Local energies for Rydberg atoms with blockade on a graph of six sites and eight bonds

The bonds ⟨ij⟩ are 1–2, 2–3, 2–4, 2–5, 2–6, 3–6, 4–5, 5–6. Each atom is 0 or 1 (excited, at energy δ), and bonded atoms are never both excited. Each allowed flip has amplitude −g. Enclose the lowest eigenvalue E₀ for
  (a) g = 1; δ = 0
  (b) g = 1 on sites 1, 5, 6 and 2 elsewhere; δ = −6 on sites 1, 2, −2 on sites 3, 4 and −4 elsewhere

Bounds are rounded outwards (lower ones down, upper ones up). Percentages come from the rounded numbers as printed.

(a) No off-diagonal element is positive, so by Perron–Frobenius some ground state is nonnegative and has every symmetry. Up to the site permutation (3 4)(5 6), the amplitudes (with their weights) are ψ₁ on 000000 (1), ψ₂ on 100000 (1), ψ₃ on 010000 (1), ψ₄ on 001000 (2), ψ₅ on 000010 (2), ψ₆ on 101000 (2), ψ₇ on 100010 (2), ψ₈ on 001100 (1), ψ₉ on 001010 (2), ψ₁₀ on 101100 (1), ψ₁₁ on 101010 (2). The weight w counts the configurations that share an amplitude. H is symmetric for the squared norm Σ wψ², and ⟨H⟩ = Σ wψ(Hψ)/Σ wψ². On the amplitudes, H acts as
  (Hψ)₁ = −ψ₂ − ψ₃ − 2ψ₄ − 2ψ₅
  (Hψ)₂ = −ψ₁ − 2ψ₆ − 2ψ₇
  (Hψ)₃ = −ψ₁
  (Hψ)₄ = −ψ₁ − ψ₆ − ψ₈ − ψ₉
  (Hψ)₅ = −ψ₁ − ψ₇ − ψ₉
  (Hψ)₆ = −ψ₂ − ψ₄ − ψ₁₀ − ψ₁₁
  (Hψ)₇ = −ψ₂ − ψ₅ − ψ₁₁
  (Hψ)₈ = −2ψ₄ − ψ₁₀
  (Hψ)₉ = −ψ₄ − ψ₅ − ψ₁₁
  (Hψ)₁₀ = −2ψ₆ − ψ₈
  (Hψ)₁₁ = −ψ₆ − ψ₇ − ψ₉
The row sums are −6, −5, −1, −4, −3, −4, −3, −3, −3, −3, −3, so E₀ ≥ −6 (Gershgorin).

For any positive ψ, the lowest level is a weighted average of the entry-by-entry ratios Hψ/ψ, as the overlap of ψ with that nonnegative ground state shows. So the least ratio is a lower bound (Barta), while ⟨H⟩ is an upper bound. ψ = (4, 4, 1, 3, 2, 3, 2, 2, 2, 2, 2) gives Hψ = (−15, −14, −4, −11, −8, −11, −8, −8, −7, −8, −7), with ratios of about −3.75, −3.5, −4, −3.67, −4, −3.67, −4, −4, −3.5, −4, −3.5. The least gives E₀ ≥ −4, and ⟨H⟩ = (−60 − 56 − 4 − 66 − 32 − 66 − 32 − 16 − 28 − 16 − 28)/(16 + 16 + 1 + 18 + 8 + 18 + 8 + 4 + 8 + 4 + 8) = −404/109 ≤ −3.7064.

ψ = (15, 14, 4, 11, 8, 11, 8, 8, 7, 8, 7) gives Hψ = (−56, −53, −15, −41, −30, −40, −29, −30, −26, −30, −26), with ratios of about −3.73, −3.79, −3.75, −3.73, −3.75, −3.64, −3.625, −3.75, −3.71, −3.75, −3.71. The least gives E₀ ≥ −53/14 ≥ −3.7858, and ⟨H⟩ = (−840 − 742 − 60 − 902 − 480 − 880 − 464 − 240 − 364 − 240 − 364)/(225 + 196 + 16 + 242 + 128 + 242 + 128 + 64 + 98 + 64 + 98) = −5576/1501 ≤ −3.7148.

Hence −3.7858 ≤ E₀ ≤ −3.7148, a gap of 1.9% of the trial energy's depth below the best unsymmetrized configuration (at 0). Numerically (uncertified) E₀ ≈ −3.7155, so the lower bound has over 99% of the slack.

(b) Now
  (Hψ)₁ = −ψ₂ − 2ψ₃ − 4ψ₄ − 2ψ₅
  (Hψ)₂ = −ψ₁ − 6ψ₂ − 4ψ₆ − 2ψ₇
  (Hψ)₃ = −2ψ₁ − 6ψ₃
  (Hψ)₄ = −2ψ₁ − 2ψ₄ − ψ₆ − 2ψ₈ − ψ₉
  (Hψ)₅ = −ψ₁ − 4ψ₅ − ψ₇ − 2ψ₉
  (Hψ)₆ = −2ψ₂ − ψ₄ − 8ψ₆ − 2ψ₁₀ − ψ₁₁
  (Hψ)₇ = −ψ₂ − ψ₅ − 10ψ₇ − 2ψ₁₁
  (Hψ)₈ = −4ψ₄ − 4ψ₈ − ψ₁₀
  (Hψ)₉ = −ψ₄ − 2ψ₅ − 6ψ₉ − ψ₁₁
  (Hψ)₁₀ = −4ψ₆ − ψ₈ − 10ψ₁₀
  (Hψ)₁₁ = −ψ₆ − 2ψ₇ − ψ₉ − 12ψ₁₁
The row sums are −9, −13, −8, −8, −8, −14, −14, −9, −10, −15, −16, so E₀ ≥ −16.

ψ = (1, 3, 1, 1, 1, 3, 4, 1, 2, 3, 6) gives Hψ = (−11, −39, −8, −11, −13, −43, −56, −11, −21, −43, −85), with ratios of about −11, −13, −8, −11, −13, −14.33, −14, −11, −10.5, −14.33, −14.17. The least gives E₀ ≥ −43/3 ≥ −14.3334, and ⟨H⟩ = (−11 − 117 − 8 − 22 − 26 − 258 − 448 − 11 − 84 − 129 − 1020)/(1 + 9 + 1 + 2 + 2 + 18 + 32 + 1 + 8 + 9 + 72) = −2134/155 ≤ −13.7677.

ψ = (2, 9, 1, 2, 3, 11, 13, 2, 4, 12, 20) gives Hψ = (−25, −126, −10, −27, −35, −152, −182, −28, −52, −166, −281), with ratios of about −12.5, −14, −10, −13.5, −11.67, −13.82, −14, −14, −13, −13.83, −14.05. The least gives E₀ ≥ −14.05, and ⟨H⟩ = (−50 − 1134 − 10 − 108 − 210 − 3344 − 4732 − 56 − 416 − 1992 − 11240)/(4 + 81 + 1 + 8 + 18 + 242 + 338 + 4 + 32 + 144 + 800) = −5823/418 ≤ −13.9306.

Hence −14.05 ≤ E₀ ≤ −13.9306, a gap of 6.2% of the trial energy's depth below the best unsymmetrized configuration (at −12). Numerically E₀ ≈ −13.9468, so the lower bound has 86% of the slack.